How much frustration a ferromagnet on the line graph of the PtS net survives, J = (−1, −1, J₃, −1, −1)

Spins 1/2 sit on the infinite line graph of the PtS net (a site on each of its bonds, with two sites joined if those bonds meet). Its 3D cell has eight sites (A1 to A8), and A4(0,1,0) is A4 shifted by (0,1,0) cells. Each cell's 24 bonds form five symmetry classes:
class 1, J₁ = −1: A1–A2, A3–A4, A5–A8, A6–A7 (making dimers)
class 2, J₂ = −1: A1–A4(0,1,0), A2–A3(0,1,0), A5–A6, A7–A8 (making dimers)
class 3, J₃ > 0: A1–A3(0,1,0), A2–A4(0,1,0), A5–A7, A6–A8 (making dimers)
class 4, J₄ = −1: A1–A6(1,0,1), A1–A8(0,0,1), A2–A5, A2–A7(1,0,0), A3–A6(1,0,1), A3–A8(0,0,1), A4–A5, A4–A7(1,0,0) (making squares)
class 5, J₅ = −1: A1–A3, A2–A4, A5–A7(1,0,0), A6–A8(−1,0,0) (making dimers)
H = Σ J Sᵢ·Sⱼ counts each bond once, with ħ = 1. Bound J₃*, the largest J₃ at which the fully polarized state is a ground state.

Bounds are rounded outwards (lower ones down, upper ones up). Gaps and percentages come from the printed bounds.

Let p₁, p₂, p₃, p₄, p₅ average the singlet projector Π = 1/4 − S·S by class. A cell's energy exceeds the polarized state's by 4p₁ + 4p₂ − 4J₃p₃ + 8p₄ + 4p₅. Three spins obey aΠ₁₂ + bΠ₂₃ ≥ Π₁₃/(1/a + 1/b) for a, b > 0, like conductances in series. The path A1–A4(0,1,0)–A3(0,1,0) spans a class-3 bond. Sharing each ferromagnetic coupling among that path's symmetry copies gives 1 to its one class-1 bond and 1 to its one class-2 bond. So J₃* ≥ 1/(1 + 1) = 1/2.

To test magnons of long wavelength, tilt the spins by small angles proportional to u = 0, 0, 0, 0, 0, 0, 0, 0 on A1, A2, A3, A4, A5, A6, A7, A8, growing by 0, 1 and 0 per cell along the axes. A bond's Π is then proportional to (Δu)², and by class Σ(Δu)² is 0, 2 × 1² = 2, 2 × 1² = 2, 0 and 0. So J₃* ≤ 2/2 = 1.

Each of these optimized states lies below the polarized one for J₃ over its entry, by interval arithmetic.
state | J₃* ≤
two magnons over 3000 nearby relative positions, with Bloch phases (0°, 0°, 0°) per cell | 0.973
16 unentangled spins, repeated by (1,1,0) (1,0,−1) (1,−1,0), with p₃ = 0.50 | 1.001
one 16-site cluster, repeated by (1,1,0) (1,−1,0) (0,0,1), with p₃ = 0.67 | 0.835
one 16-site cluster joined by three 4-site gates, repeated by (1,1,0) (1,−1,0) (0,0,1), with p₃ = 0.67 | 0.835
A search for compact bound states of three or four magnons found none that beats one magnon.

Spread the coefficients of 4p₁ + 4p₂ − 4J₃p₃ + 8p₄ + 4p₅ over a cluster to make an operator W, perhaps with added terms whose weights cancel over equivalent places. If W ≥ 0, then summing its symmetry copies shows that no state lies below the polarized one, so J₃* ≥ J₃. Here are six of 50 clusters tried with tuned weights, each the best trade-off of bound and simplicity in its size range, except II, picked as a weaker contrast:
I, A1 with its six neighbours: A1, A2, A3(0,1,0), A4(0,1,0), A3, A8(0,0,1), A6(1,0,1)
II, a class-1 bond with six of its eight neighbours: A1, A2, A3(0,1,0), A4(0,1,0), A5, A7(1,0,0), A8(0,0,1), A6(1,0,1)
III, A1 with its six neighbours and two further sites: A1, A2, A3(0,1,0), A4(0,1,0), A3, A4, A8(0,0,1), A6(1,0,1), A2(0,1,0)
IV, A1 with its six neighbours and four further sites: A1, A2, A3(0,1,0), A4(0,1,0), A3, A4, A8(0,0,1), A6(1,0,1), A1(0,1,0), A5, A7(1,0,0)
V, A1 with its six neighbours and six further sites: A1, A2, A3(0,1,0), A4(0,1,0), A3, A4, A8(0,0,1), A6(1,0,1), A1(0,1,0), A8(0,1,1), A6(1,1,1), A5, A7(1,0,0)
VI, A1 with its six neighbours and seven further sites: A1, A2, A3(0,1,0), A4(0,1,0), A3, A4, A8(0,0,1), A6(1,0,1), A1(0,−1,0), A1(0,1,0), A8(0,1,1), A6(1,1,1), A5, A7(1,0,0)
The table has the best J₃ at which a search by Newton's method certified each, to 0.001, with the number of free weights in brackets.
cluster | sites | equal weights | tuned weights | added pair terms | added four-site terms | gap relative to 0.835 | seconds
I | 7 | 0.592 | 0.667 (5) | none free | none free | 20% | 0.1
II | 8 | 0.641 | 0.642 (1) | none free | none free | 23% | 0.6
III | 9 | 0.564 | 0.682 (8) | 0.688 (15) | 0.698 (67) | 16% | 3
IV | 11 | 0.577 | 0.698 (11) | 0.705 (22) | not run | 16% | 3
V | 13 | 0.577 | 0.715 (14) | 0.716 (30) | not run | 14% | 31
VI | 14 | 0.564 | 0.716 (16) | 0.719 (36) | not run | 14% | 38

At J₃ = 0.69, number the sites of IV from 1 to 11 and share out these weights evenly:
Π, class 1, total 4: 1.8 over 1–2; 2.2 over 3–4; 0 over 5–6
Π, class 2, total 4: 2.1 over 1–4; 1.9 over 2–3
Π, class 3, total −2.76: −1.5 over 1–3; −1.26 over 2–4
Π, class 4, total 8: 5.5 over 1–7, 1–8; 4.9 over 2–10, 2–11; −1.2 over 5–7, 5–8; −1.2 over 6–10, 6–11
Π, class 5, total 4: 2 over 1–5; 2 over 2–6; 1.7 over 3–9; −0.9 over 7–8; −0.8 over 10–11
Interval Cholesky factorization proves W ≥ 0.0046 outside the polarized multiplet, where it vanishes, so J₃* ≥ 0.69. The table's 0.698 comes from a separate certificate at that J₃, with the weights tuned to seven decimals.

The best lower bound is the table's entry for VI with added pair terms, whose certificate isn't printed. So 0.719 ≤ J₃* ≤ 0.835. Cluster VI closes 65% of the distance from 0.5 to 0.835. The softest single magnon found would put the threshold at 1.000, which the state of one 16-site cluster proves too high by at least 0.165.